Glauber dynamics of the Ising model with mixed couplings in a field on the breathing pyrochlore lattice

Every site of the breathing pyrochlore lattice (each site has 3 up-tetrahedron bonds and 3 down-tetrahedron bonds) has a spin + or −. A configuration's weight has a factor 5/4 per up-tetrahedron bond with equal spins, 5/6 per down-tetrahedron bond with equal spins and 3 per +. At rate 1 each site is redrawn given the rest. Bound the generator's least nonzero decay rate Δ, for all large periodic systems whose sides are multiples of 6 cells.

All bounds and ranges are rounded outwards (lower limits down, upper ones up). The percentage width comes from the printed bounds.

Dobrushin's bound. A one-site difference between two coupled copies heals at rate 1. It spreads to a neighbour no faster than its influence, the total variation by which it changes that neighbour's law. So Δ ≥ 1 − Σ influence. Throughout, outside neighbours are treated as independent, even if shared or adjacent, which only adds cases. A site's law, as one neighbour (the partner) changes, with one row for each value of its odds:
other neighbours | odds +:− without the partner | P(+) if the partner is +, − | influence (decimals rounded up)
up-tetrahedron bond (largest only):
up-tetrahedron ++, down-tetrahedron +++ | 3125:1152 | 15625/20233, 625/913 | 0.0877
up-tetrahedron +−, down-tetrahedron +++ | 125:72 | 625/913, 25/43 | 0.1032
up-tetrahedron +−, down-tetrahedron ++− | 5:2 | 25/33, 2/3 | 1/11
up-tetrahedron +−, down-tetrahedron +−− | 18:5 | 9/11, 72/97 | 81/1067
up-tetrahedron −−, down-tetrahedron +++ | 10:9 | 25/43, 8/17 | 81/731
up-tetrahedron −−, down-tetrahedron ++− | 8:5 | 2/3, 32/57 | 2/19
up-tetrahedron −−, down-tetrahedron +−− | 288:125 | 72/97, 1152/1777 | 0.0940
up-tetrahedron −−, down-tetrahedron −−− | 10368:3125 | 2592/3217, 41472/57097 | 0.0794
down-tetrahedron bond (largest only):
up-tetrahedron ++−, down-tetrahedron ++ | 125:48 | 625/913, 25/33 | 200/2739
up-tetrahedron ++−, down-tetrahedron +− | 15:4 | 25/33, 9/11 | 2/33
up-tetrahedron +−−, down-tetrahedron ++ | 5:3 | 25/43, 2/3 | 11/129
up-tetrahedron +−−, down-tetrahedron +− | 12:5 | 2/3, 72/97 | 22/291
up-tetrahedron +−−, down-tetrahedron −− | 432:125 | 72/97, 2592/3217 | 0.0635
up-tetrahedron −−−, down-tetrahedron ++ | 16:15 | 8/17, 32/57 | 88/969
up-tetrahedron −−−, down-tetrahedron +− | 192:125 | 32/57, 1152/1777 | 0.0869
up-tetrahedron −−−, down-tetrahedron −− | 6912:3125 | 1152/1777, 41472/57097 | 0.0781
Here 1 − (3·81/731 + 3·88/969) gives Δ ≥ 0.395.

Pairs. Minus the generator is a sum H of projectors hₓ = 1 − (conditional average over site x), which commute unless adjacent, so H² ≥ H + Σ{h,h′} over bonds. Also {h,h′} ≥ −c(h + h′), with c the two sites' maximal correlation given the rest. The largest distinct values:
bond | their odds without each other | joint weights | c²
up-tetrahedron | 10:9, 10:9 | [[100,72], [72,81]] | 2916²/(172·153·172·153) = 6561/534361
down-tetrahedron | 16:15, 16:15 | [[256,288], [288,225]] | 25344²/(544·513·544·513) = 7744/938961
So the largest c on each bond equals the largest influence, and this gains nothing on Dobrushin.

The coefficient of h may depend on the other sites, which h leaves alone. An exact check shows {h,h′} + ah + a′h′ ≥ 0 with these a, listed by the site's odds without its partner, for partner +, −:
up-tetrahedron bond: 3125:1152 → 0.11, 0.05; 10368:3125 → 0.11, 0.03; 125:32 → 0.1, 0.03; 125:72 → 0.13, 0.07; 648:125 → 0.09, 0.02; 288:125 → 0.12, 0.05; 45:8 → 0.09, 0.01; 81:10 → 0.08, 0; 5:2 → 0.12, 0.05; 18:5 → 0.1, 0.03; 10:9 → 0.16, 0.1; 8:5 → 0.14, 0.08
down-tetrahedron bond: 3125:768 → 0.05, 0.11; 6912:3125 → 0.06, 0.13; 375:64 → 0.04, 0.09; 432:125 → 0.06, 0.12; 135:16 → 0.04, 0.08; 192:125 → 0.06, 0.14; 125:48 → 0.06, 0.13; 15:4 → 0.05, 0.12; 27:5 → 0.04, 0.11; 16:15 → 0.06, 0.13; 5:3 → 0.06, 0.14; 12:5 → 0.06, 0.13
Over its bonds, a site's a add up, for example, to 3·0.11 + 3·0.05 = 0.48 amid up-tetrahedron +++, down-tetrahedron +++; 3·0.1 + 0.11 + 2·0.04 = 0.49 amid up-tetrahedron +++, down-tetrahedron ++−; 0.05 + 2·0.13 + 3·0.06 = 0.49 amid up-tetrahedron ++−, down-tetrahedron +++; 0.03 + 2·0.12 + 0.13 + 2·0.05 = 0.5 amid up-tetrahedron ++−, down-tetrahedron ++−; 0.01 + 2·0.1 + 2·0.12 + 0.04 = 0.49 amid up-tetrahedron ++−, down-tetrahedron +−−; 2·0.07 + 0.16 + 3·0.06 = 0.48 amid up-tetrahedron +−−, down-tetrahedron +++; 2·0.05 + 0.14 + 0.14 + 2·0.06 = 0.5 amid up-tetrahedron +−−, down-tetrahedron ++−; 0.11 + 2·0.02 + 3·0.12 = 0.51 amid up-tetrahedron +−−, down-tetrahedron −−−. The largest possible sum is 0.51, so Δ ≥ 0.49.

Clusters. A semidefinite program shares the products in H² among the bonds and the connected sets of k sites, so that each set's Σb{h,h′} + Σah is ≥ 0 for every boundary. Then Δ ≥ 1 − Σa, summed over the sets that contain a site.
k | shapes | boundary cases | Δ ≥ (each a constant) | Δ ≥ (each a depends on the neighbours) | unknowns in the latter | seconds
2 | 2 | 156 | 0.395 | 0.533 | 48 | 0.1
3 | 3 | 1692 | 0.545 | 0.629 | 185 | 4
Without the positive products of non-neighbours, k = 3 gives 0.629.

Upper bound. Δ ≤ ⟨H²⟩/⟨H⟩ for any test function. Take Σεₓuₓ, with u = 1, −1 on +, − and ε having phases in multiples of π/3 whose differences have mean cosine 1 on up-tetrahedron bonds and −1/3 on down-tetrahedron bonds (averaging over the pattern's symmetric images gives every such bond that mean). With dₓ = hₓuₓ, the ratio is 1 + 2Σ_bonds Re(ε*ε′)⟨dd′⟩/Σ_sites |ε|²⟨d²⟩. Each average lies between its extremes over all boundary conditions of a surrounding patch:
patch | ⟨d²⟩ | ⟨dd′⟩ up-tetrahedron | ⟨dd′⟩ down-tetrahedron | Δ ≤
10 sites (0.02 s) | 0.594 to 0.758 | −0.0683 to −0.0435 | 0.032 to 0.0505 | 0.786
14 sites (0.04 s) | 0.613 to 0.749 | −0.0669 to −0.0463 | 0.0329 to 0.0499 | 0.771
20 sites (0.9 s) | 0.653 to 0.74 | −0.0657 to −0.0502 | 0.0345 to 0.049 | 0.750
Per cell, the last is 1 + (−12·0.0502 − 4·0.0345)/(4·0.74). So 0.629 ≤ Δ ≤ 0.750, a width of 16% of the upper bound.